Stability against breakup of charges (+2, +2, −1, −3) of masses (3, 3, 1.5, 1)

Four point charges move in continuous three-dimensional space, with H = Σ pᵢ²/2mᵢ + Σᵢ<ⱼ qᵢqⱼ/rᵢⱼ and ħ = 1. Particles 1 to 4 have charges +2, +2, −1, −3 and masses 3, 3, 1.5, 1. E is the bottom of the spectrum, at zero total momentum, with identical particles symmetric in space. Labels such as 13 name groups of particles. Is there a bound state, and by how much?

All bounds are rounded outwards (lower ones down, upper ones up). Percentages come from the printed numbers and, except the first trial function's, are rounded down.

By the HVZ theorem the continuum starts at the lowest breakup into two fragments. A trial energy proves binding only against lower bounds on those. A fragment with no attraction counts as 0, and a pair with attraction −g/r and ν = 1/mᵢ + 1/mⱼ has −g²/(2ν). Triples are bounded below by a verified local energy (Barta) or by their pairs. Upper bounds come from Gaussians or from their own breakups. Rounded outwards:
13, 23: g = 2, ν = 1, energy −2
14, 24: g = 6, ν = 4/3, energy −13.5
123: [−2.0037, −2.0000], not shown to be below its pair 13
124: [−18.3296, −18.2906], at least 35% below its pair 14
134, 234: [−13.5202, −13.5000], not shown to be below its pair 14

The breakups, up to symmetry, are:
fragments | their charges | energy
124 + 3 | +1, −1 | [−18.3296, −18.2906]
13 + 24 | +1, −1 | −15.5
134 + 2 | −2, +2 | [−13.5202, −13.5000]
123 + 4 | +3, −3 | [−2.0037, −2.0000]
12 + 34 | +4, −4 | 0
The lowest is 124 + 3. If the lowest breakup has oppositely charged fragments, their 1/r tail binds them. Here every breakup is of that type. So the system is bound whatever a trial function gives.

A first trial function is exp(−Σ aᵢⱼrᵢⱼ²), with a₁₃ = a₂₃ = 0.33, a₁₄ = a₂₄ = 3.3 and the rest zero. Its kinetic energy is (3/2)Σaν ≈ (3/2)(2 × 0.33 × 1 + 2 × 3.3 × 4/3) ≈ 14.19. Each ⟨1/r⟩ is √(8/(πΩ)), where Ω is the pair's resistance in a network of conductances aᵢⱼ: Ω₁₂ = 0.5510, Ω₁₃ = Ω₂₃ = 1.653, Ω₁₄ = Ω₂₄ = 0.2893, Ω₃₄ = 1.667. The potential energy is 4 × 2.150 − 4 × 1.241 − 12 × 2.967 + 3 × 1.236 ≈ −28.26. The total, about −14.07, is 23% short of −18.3296.

Sums of such Gaussians, symmetrized and with every aᵢⱼ locally optimized as a random search adds terms, under a growing cap on their widths, give in ball arithmetic the upper bounds U. Margins are relative, and rounded down.
Gaussians | U | margin below −18.3296 | below −18.2906 (no proof) | seconds
1 | −16.38 | −10.7% | −10.5% | 0.03
3 | −18.41 | 0.438% | 0.652% | 0.1
8 | −18.87 | 2.94% | 3.16% | 0.4
20 | −19.0201 | 3.76% | 3.98% | 1.4
60 | −19.0485 | 3.92% | 4.14% | 3.6
200 | −19.0502 | 3.93% | 4.15% | 17

U first passes −18.3296 with three Gaussians. The system is bound, by at least 0.720. A separate splitting of H into triples gives E ≥ −19.867, so the binding energy is at most 1.58.

In the last trial state (⟨1/r⟩ is rounded so as to raise the energy, and ⟨r⟩ is uncertified):
pairs | qᵢqⱼ | ⟨1/r⟩ | ⟨r⟩ | ⟨r⟩ of the pair alone
12 | +4 | 2.3249 | 0.539 | –
13, 23 | −2 | 1.3843 | 1.07 | 0.750
14, 24 | −6 | 3.7974 | 0.408 | 0.333
34 | +3 | 1.2356 | 1.11 | –